Three to six bosons with a power-law potential in two dimensions: energy bounds

N bosons move in the two-dimensional continuum at zero total momentum, with H = Σpᵢ²/2m + Σv(rᵢⱼ) and
v(r) = −1/r.
Units are ħ = m = 1. Bound the ground-state energy E for N = 3 to 6, and decide which clusters are stable.

Bounds and ranges are rounded outwards (lower ends down, upper ends up), with pair levels rounded down, and ⟨h⟩ and its terms up. Percentages come from the printed numbers, and those after ≤ are rounded up.

Pair bounds. E is at least the number of pairs times the lowest level of h = −a∇² + v. Dropping each pair's overall motion gives a = 1/(N − 1); the Hall–Post identity Σ(pᵢ − pⱼ)² = NΣpᵢ² − (Σpᵢ)² drops nothing and gives a = 2/N. From above, exp(−Σrᵢⱼ²/2Ns) gives each pair ⟨h⟩ = a/2s − √(π/2)/√s. Percentages are gaps to the best upper bound, relative to its size.

N = 3. With a = 0.5, E ≥ 3 × (−2.000) = −6.000 (43%); with a ≈ 0.6667, E ≥ 3 × (−1.500) = −4.500 (7.1%, 0.02 s). At s = 0.283, E ≤ 3 × (1.178 − 2.355) = −3.531; a function of Σrᵢⱼ² reaches −3.995.

N = 4. With a ≈ 0.3333, E ≥ 6 × (−3.00) = −18.00 (67%); with a = 0.5, E ≥ 6 × (−2.00) = −12.00 (11%, <0.01 s). At s = 0.159, E ≤ 6 × (1.573 − 3.143) = −9.420; a function of Σrᵢⱼ² reaches −10.237.

N = 5. With a = 0.25, E ≥ 10 × (−4.00) = −40.00 (81%); with a = 0.4, E ≥ 10 × (−2.50) = −25.00 (13%, 0.02 s). At s = 0.102, E ≤ 10 × (1.961 − 3.924) = −19.630; a function of Σrᵢⱼ² reaches −20.896.

N = 6. With a = 0.2, E ≥ 15 × (−5.00) = −75.00 (92%); with a ≈ 0.3333, E ≥ 15 × (−3.00) = −45.00 (15%, 0.01 s). At s = 0.0707, E ≤ 15 × (2.358 − 4.713) = −35.325; a function of Σrᵢⱼ² reaches −37.150.

Upper bounds from sums of K Gaussians exp(−Σcᵢⱼrᵢⱼ²), symmetrized as needed:
system | K | E ≤ | gap to the best lower bound | time
N = 3 | 1 | −3.534 | 23% | 0.01 s
N = 3 | 4 | −4.176 | 7.7% | 0.1 s
N = 3 | 12 | −4.200 | 7.1% | 0.3 s
N = 3 | 32 | −4.201 | 7.1% | 1.7 s
N = 4 | 1 | −9.42 | 24% | 0.01 s
N = 4 | 4 | −10.78 | 11% | 0.2 s
N = 4 | 10 | −10.81 | 11% | 0.9 s
N = 4 | 24 | −10.81 | 11% | 7.0 s
N = 5 | 1 | −19.63 | 24% | 0.03 s
N = 5 | 2 | −21.83 | 14% | 0.5 s
N = 5 | 6 | −22.04 | 13% | 3.9 s
N = 5 | 14 | −22.05 | 13% | 24 s
N = 6 | 1 | −35.34 | 25% | 0.2 s
N = 6 | 2 | −38.85 | 16% | 7.5 s
N = 6 | 4 | −39.07 | 15% | 25 s
N = 6 | 7 | −39.13 | 15% | 72 s
Temple's inequality is not used, as it needs ⟨H²⟩, which for this potential and these states diverges.

Uncertified moments, in h's lowest level / in the last trial state:
N | ⟨T⟩ | rms r | R: probability of r < R
3 | 4.500 / 4.201 | 0.8165 / 0.7948 | 0.18: 0.103 / 0.088; 0.56: 0.501 / 0.483; 1.6: 0.952 / 0.963
4 | 12.00 / 10.82 | 0.6124 / 0.5887 | 0.13: 0.096 / 0.076; 0.42: 0.501 / 0.474; 1.2: 0.952 / 0.968
5 | 25.00 / 22.06 | 0.4899 / 0.4676 | 0.11: 0.106 / 0.079; 0.33: 0.491 / 0.458; 0.95: 0.950 / 0.969
6 | 45.00 / 39.13 | 0.4082 / 0.3877 | 0.088: 0.099 / 0.071; 0.28: 0.501 / 0.464; 0.79: 0.950 / 0.971
Dividing ⟨h⟩'s excess by h's even-parity gap bounds the chance that a pair is outside that level: (−1.4003 + 1.500)/1.333 ≤ 7.5% for N = 3, (−1.801 + 2.00)/1.77 ≤ 12% for N = 4, (−2.205 + 2.50)/2.22 ≤ 14% for N = 5 and (−2.608 + 3.00)/2.66 ≤ 15% for N = 6.

Results. Two particles have energy in [−1.0001, −0.9999]. For N = 3, −4.500 ≤ E ≤ −4.201: it is 3.20 to 3.51 below its lowest break-up threshold. For N = 4, −12.00 ≤ E ≤ −10.81: it is 6.3 to 7.8 below its lowest break-up threshold. For N = 5, −25.00 ≤ E ≤ −22.05: it is 10.0 to 14.2 below its lowest break-up threshold. For N = 6, −45.00 ≤ E ≤ −39.13: it is 14.1 to 23.0 below its lowest break-up threshold.